Weighted clusters for the SU(3) Heisenberg model on the Shastry–Sutherland lattice, J = (1, 0.5)

SU(3) spins, each with three colours, sit on the infinite Shastry–Sutherland lattice (a square lattice with orthogonal diagonal dimers, equivalent to the tiling 3².4.3.4). Its 2D cell has four sites (A1 to A4), and A2(−1,0) is A2 shifted by (−1,0) cells. Each cell's ten bonds form two symmetry classes:
class 1, J₁ = 1: A1–A2, A1–A2(−1,0), A1–A3, A1–A3(0,1), A2–A4, A2–A4(0,1), A3–A4, A3–A4(−1,0) (making a connected net)
class 2, J₂ = 0.5: A1–A4(−1,1), A2–A3 (making dimers)
H = Σ J Pᵢⱼ counts each bond once. Pᵢⱼ swaps two sites' colours. Bound the ground-state energy per site, e.

Bounds are rounded outwards (lower ones down, upper ones up), and a tiny safety margin can shift even round values. Unless stated otherwise, gaps and percentages come from the printed numbers.

Let p₁, p₂ be the means of ⟨P⟩ over each class. Then e = 2p₁ + 0.25 p₂. The contents of Young diagrams with at most three rows show 4p₁ ≥ −2 on a four-arm star (A1, A2, A3, A2(−1,0), A3(0,1)) and 4p₁ + p₂ ≥ −2 on a five-arm star (A1, A2, A3, A2(−1,0), A3(0,1), A4(−1,1)). Multiplying by 0.25 and 0.25 and summing gives e ≥ −1.0000.

Any state bounds e from above. These repeat a unit along the given cell vectors, perhaps with commuting or disjoint gates on top, so that interval arithmetic can evaluate them on the infinite lattice.
optimized unit | repeated by | e ≤
twelve unentangled spins | (1,0) (0,3) | 10⁻⁶
two 10-site and one 4-site cluster | (2,0) (0,3) | −0.4079
two 10-site and one 4-site cluster joined by six 3-site gates | (2,0) (0,3) | −0.5001

For Anderson's cluster bound, spread one cell's total couplings, 8 for p₁ and 1 for p₂, over the matching terms in a cluster, to make an operator W. Averaged over its symmetry copies, ⟨W⟩ = 4e in the ground state, so e ≥ λ/4 for its lowest eigenvalue λ. The weights can be tuned, and other terms added with weights that cancel over equivalent places, since neither changes that average. These are five of 38 clusters tried with tuned weights, each the best trade-off of bound and simplicity in its size range, except IV, picked as a weaker contrast:
I, a class-1 bond with three of its seven neighbours: A1, A2, A3, A4, A4(0,1)
II, a class-1 bond with five of its seven neighbours: A1, A2, A3, A4(0,1), A3(0,1), A4, A1(1,0)
III, a class-1 bond with its seven neighbours: A1, A2, A3, A4(0,1), A3(0,1), A4, A4(−1,1), A1(1,0), A2(−1,0)
IV, A1 with its five neighbours and three further sites: A1, A4(−1,1), A2, A3, A4, A2(−1,0), A3(0,1), A2(−1,1), A3(−1,1)
V, a class-1 square with seven of its eight neighbours: A1, A2, A4(0,1), A3(0,1), A1(1,0), A3, A2(0,1), A4(−1,1), A2(−1,0), A3(1,1), A4

The table has certified lower bounds on e, with the number of free weights in brackets. The gap is from a row's best bound to the best trial state's energy, relative to 1.2501, that state's depth below the infinite-temperature energy 0.75.
cluster | sites | bonds by class | equal weights | tuned weights | added pair terms | added three-site terms | gap | seconds
I | 5 | 5+1 | −1.1501 | −1.1251 (4) | none free | −1.1251 (6) | 50% | 0.1
II | 7 | 8+2 | −1.1245 | −0.9197 (8) | −0.9042 (14) | −0.8660 (32) | 29% | 0.5
III | 9 | 11+3 | −1.0511 | −0.8773 (12) | −0.8505 (26) | −0.8042 (76) | 24% | 5
IV | 9 | 10+3 | −1.1402 | −0.8903 (6) | −0.8754 (10) | −0.8709 (27) | 30% | 2
V | 11 | 14+4 | −1.0259 | −0.8352 (16) | −0.8123 (44) | not run | 25% | 21
On III, tuned weights close 32% of the gap from −1.0511, added pair terms 4.9% and added three-site terms 8.4%.

Number the sites of V from 1 to 11. Each row's terms share its weight evenly.
for | terms | equal weight | mean in a ground state of that W | tuned weight
p₁ | 1–2 | 4/7 | −0.005 | 1.295
p₁ | 1–4 | 4/7 | −0.066 | 0.854
p₁ | 1–6 | 4/7 | −0.064 | 0.393
p₁ | 1–9 | 4/7 | −0.737 | 0.602
p₁ | 2–3 | 4/7 | 0.014 | 1.379
p₁ | 2–5 | 4/7 | −0.203 | 0.418
p₁ | 2–11 | 4/7 | −0.758 | 0.671
p₁ | 3–4 | 4/7 | −0.650 | 0.833
p₁ | 3–7 | 4/7 | −0.791 | 0.441
p₁ | 3–10 | 4/7 | −0.234 | 0.668
p₁ | 4–8 | 4/7 | −0.107 | 0.201
p₁ | 5–10 | 4/7 | −0.858 | 0.073
p₁ | 6–11 | 4/7 | −0.850 | 0.057
p₁ | 8–9 | 4/7 | −0.824 | 0.115
p₂ | 1–8 | 0.25 | −0.844 | 0.22
p₂ | 2–6 | 0.25 | −0.792 | 0.274
p₂ | 3–5 | 0.25 | 0.066 | 0.422
p₂ | 4–7 | 0.25 | −0.826 | 0.084
Equal weights let p₁ be −0.858 on 5–10 but 0.014 on the equivalent 2–3. Tuning gives these two terms the weights 0.073 and 1.4, and both means become −0.368 in a mixture of the tuned W's lowest states. For the Young diagrams [4,4,3], [5,3,3], [7,2,2], [6,3,2], [5,4,2], W's lowest levels are −3.3405, −3.3404, −3.3221, −3.3146, −3.2938, and no other sector goes below the least of them. With these rounded weights, interval Cholesky factorization proves W ≥ −3.3405, so e ≥ −0.8352.

That optimum still tells apart operators that the lattice makes equivalent. Added terms equalize the sets (a), (b) and (c) in turn, each the best of up to four tried, using 17 of the 28 further free weights.
set | added terms | mean just before its turn | weight
(a) | P on 1–10 | 0.197 | 0.039
(a) | P on 3–9 | 0.234 | 0.189
(a) | P on 4–11 | −0.071 | −0.078
(a) | P on 9–11 | −0.092 | −0.069
(a) | P on 10–11 | −0.057 | −0.081
(b) | P on 1–7 | 0.332 | −0.141
(b) | P on 2–8 | 0.443 | −0.009
(b) | P on 3–6 | 0.409 | 0.061
(b) | P on 4–5 | 0.416 | −0.028
(b) | P on 5–6 | 0.660 | 0.08
(b) | P on 5–7 | 0.611 | 0.056
(b) | P on 6–8 | 0.620 | 0.012
(b) | P on 7–8 | 0.578 | −0.031
(c) | P on 1–5 | 0.372 | −0.034
(c) | P on 2–7 | 0.367 | 0.026
(c) | P on 2–9 | 0.422 | 0.048
(c) | P on 3–8 | 0.378 | 0.02
(c) | P on 3–11 | 0.443 | 0.077
(c) | P on 4–6 | 0.266 | −0.089
(c) | P on 4–10 | 0.318 | −0.048
The 18 earlier weights are now 1.226, 0.728, 0.489, 0.522, 1.369, 0.553, 0.647, 0.799, 0.548, 0.709, 0.099, 0.118, 0.121, 0.072, 0.23, 0.29, 0.472, 0.008. With this rounding, W ≥ −3.2607, so e ≥ −0.8152, a gain of 0.02. With unrounded weights, the three steps bring 59%, 30% and 11% of the gain. The table's −0.8123 comes from a separate certificate, with all 44 free weights tuned to seven decimals.

The best lower bound is the table's entry for III with added three-site terms, whose certificate isn't printed. So −0.8042 ≤ e ≤ −0.5001, which is 0.5001 to 0.8042 below the unentangled state's 0. Diagonalizing 8 sites with periods (1,1) (1,−1) gives an uncertified −0.5000, which the upper bound rules out for the infinite lattice.
uncertified mean | optimum of cluster III | best trial state | difference × coefficient in e
p₁ | −0.3521 | −0.2178 | 0.2686
p₂ | −0.3998 | −0.2584 | 0.0354
The last column adds up to 0.3040, which differs from cluster III's gap of 0.3041 owing to rounding.

Retuning cluster III, without added terms, at other values of J₂ gives these bounds, beside its uncertified means:
J₂ | e ≥ | p₁ | p₂
−0.1 | −0.9251 | −0.45 | 0.67
0.1 | −0.8659 | −0.44 | 0.47
0.3 | −0.8482 | −0.41 | −0.13
0.7 | −0.9199 | −0.38 | −0.46
0.9 | −0.9683 | −0.37 | −0.51
1.3 | −1.0810 | −0.34 | −0.63